Completing the square for a Coulomb potential with a 1/r³ core in three dimensions

(a) A particle in three dimensions has H = −∇² + V with V = 1/r³ − 20/r (ħ²/2m = 1). E₀ is its lowest energy. Bound E₀ from below by factorizing H, and from above by a trial state.
(b) As in (a), with V = 2/r³ − 20/r.
(c) As in (a), with V = 4/r³ − 20/r.

Bounds are rounded outwards (lower ones down, upper ones up). Gaps, and the percentages by which bounds miss, come from the rounded numbers as printed.

(a) The ground state has no node, so work among radial states. Here ∇²ψ = ψ″ + 2ψ′/r, with weight r².

For real W(r), integrating ‖ψ′ + Wψ‖² by parts gives H = A†A + U, with A = d/dr + W and U = V + div W − W², where div W = W′ + 2W/r (it is enough to treat ψ that vanish near r = 0). As A†A ≥ 0, E₀ ≥ inf U, and a number lies under U if the difference can be written with no negative term.

With W = a, U = −a² + (2a − 20)/r + 1/r³, and inf U is largest near a = 2.27. For W = 2,
  div W = 4/r and W² = 4
  U = −4 − 16/r + 1/r³
  r³(U + 29) = 25r³ − 16r² + 1 = 25r(r − 2/5)² + 4(r − 1/2)² ≥ 0
so E₀ ≥ −29.

With W = b + a/r, U = −b² + (−2ab + 2b − 20)/r + (a − a²)/r² + 1/r³, and inf U is largest near a = −1.65 and b = 4.68. For W = 14/3 − 5/(3r),
  div W = 28/(3r) − 5/(3r²) and W² = 196/9 − 140/(9r) + 25/(9r²)
  U = −196/9 + 44/(9r) − 40/(9r²) + 1/r³
  r³(U + 22) = 2r³/9 + 44r²/9 − 40r/9 + 1 = (r − 1/2)²(2r/9 + 7/4) + (121/36)(r − 9/22)² ≥ 0
so E₀ ≥ −22.

Upper bound. The mean energy of any trial state is at least E₀. Take ψ = φ = r^(9/4) e^(−21r/4), so that ψ′/φ = 9/(4r) − 21/4. Averaging over the normalized φ², ⟨rⁿ⁺¹⟩/⟨rⁿ⟩ = (2n + 15)/21, so ⟨1/r³⟩ = 1029/143, ⟨1/r²⟩ = 441/143 and ⟨1/r⟩ = 21/13. Then
  kinetic = ⟨441/16 − 189/(8r) + 81/(16r²)⟩ = 441/16 − 3969/104 + 35721/2288 = 441/88
  potential = ⟨−20/r + 1/r³⟩ = −420/13 + 1029/143 = −3591/143
and E₀ ≤ 441/88 − 3591/143 = −22995/1144 < −20.10.

So −22.00 ≤ E₀ ≤ −20.10, a gap of 13% of the zero-point energy (14.3). Numerically (uncertified) E₀ ≈ −20.166. On the same scale the lower bounds −29.00 and −22.00 miss it by 62% and 13%, and the upper by 0.46%. In the numerical state, and for the last W, ⟨A†A⟩ makes up 17% of E₀ + 22 and ⟨U + 22⟩ the other 83%.

(b) With W = a, U = −a² + (2a − 20)/r + 2/r³, and inf U is largest near a = 1.67. For W = 2,
  div W = 4/r and W² = 4
  U = −4 − 16/r + 2/r³
  r³(U + 196/9) = 160r³/9 − 16r² + 2 = (r − 3/5)²(160r/9 + 16/3) + 2/25 ≥ 0
so E₀ ≥ −196/9 > −21.778.

With W = b + a/r, U = −b² + (−2ab + 2b − 20)/r + (a − a²)/r² + 2/r³, and inf U is largest near a = −2.07 and b = 4.08. For W = 4 − 2/r,
  div W = 8/r − 2/r² and W² = 16 − 16/r + 4/r²
  U = −16 + 4/r − 6/r² + 2/r³
  r³(U + 101/6) = 5r³/6 + 4r² − 6r + 2 = (r − 2/3)²(5r/6 + 28/9) + 2(r − 5/9)² ≥ 0
so E₀ ≥ −101/6 > −16.834.

Upper bound. Take ψ = φ = r³ e^(−5r), so that ψ′/φ = 3/r − 5. Averaging over the normalized φ², ⟨rⁿ⁺¹⟩/⟨rⁿ⟩ = (n + 9)/10, so ⟨1/r³⟩ = 125/42, ⟨1/r²⟩ = 25/14 and ⟨1/r⟩ = 5/4. Then
  kinetic = ⟨25 − 30/r + 9/r²⟩ = 25 − 75/2 + 225/14 = 25/7
  potential = ⟨−20/r + 2/r³⟩ = −25 + 125/21 = −400/21
and E₀ ≤ 25/7 − 400/21 = −325/21 < −15.476.

So −16.834 ≤ E₀ ≤ −15.476, a gap of 15% of the zero-point energy (8.84). Numerically (uncertified) E₀ ≈ −15.5082. On the same scale the lower bounds −21.778 and −16.834 miss it by 71% and 15%, and the upper by 0.36%. In the numerical state, and for the last W, ⟨A†A⟩ makes up 18% of E₀ + 101/6 and ⟨U + 101/6⟩ the other 82%.

(c) With W = a, U = −a² + (2a − 20)/r + 4/r³, and inf U is largest near a = 1.21. For W = 1,
  div W = 2/r and W² = 1
  U = −1 − 18/r + 4/r³
  r³(U + 16) = 15r³ − 18r² + 4 = (r − 4/5)²(15r + 6) + 4/25 ≥ 0
so E₀ ≥ −16.

With W = b + a/r, U = −b² + (−2ab + 2b − 20)/r + (a − a²)/r² + 4/r³, and inf U is largest near a = −2.57 and b = 3.54. For W = 7/2 − 5/(2r),
  div W = 7/r − 5/(2r²) and W² = 49/4 − 35/(2r) + 25/(4r²)
  U = −49/4 + 9/(2r) − 35/(4r²) + 4/r³
  r³(U + 63/5) = 7r³/20 + 9r²/2 − 35r/4 + 4 = (7/20)r(r − 1)² + (26/5)(r − 7/8)² + 3/160 ≥ 0
so E₀ ≥ −63/5 = −12.6.

Upper bound. Take ψ = φ = r^(7/2) e^(−17r/4), so that ψ′/φ = 7/(2r) − 17/4. Averaging over the normalized φ², ⟨rⁿ⁺¹⟩/⟨rⁿ⟩ = 2(n + 10)/17, so ⟨1/r³⟩ = 4913/4032, ⟨1/r²⟩ = 289/288 and ⟨1/r⟩ = 17/18. Then
  kinetic = ⟨289/16 − 119/(4r) + 49/(4r²)⟩ = 289/16 − 2023/72 + 14161/1152 = 289/128
  potential = ⟨−20/r + 4/r³⟩ = −170/9 + 4913/1008 = −4709/336
and E₀ ≤ 289/128 − 4709/336 = −31603/2688 < −11.757.

So −12.600 ≤ E₀ ≤ −11.757, a gap of 15% of the zero-point energy (5.44). Numerically (uncertified) E₀ ≈ −11.7737. On the same scale the lower bounds −16.000 and −12.600 miss it by 78% and 15%, and the upper by 0.31%. In the numerical state, and for the last W, ⟨A†A⟩ makes up 19% of E₀ + 63/5 and ⟨U + 63/5⟩ the other 81%.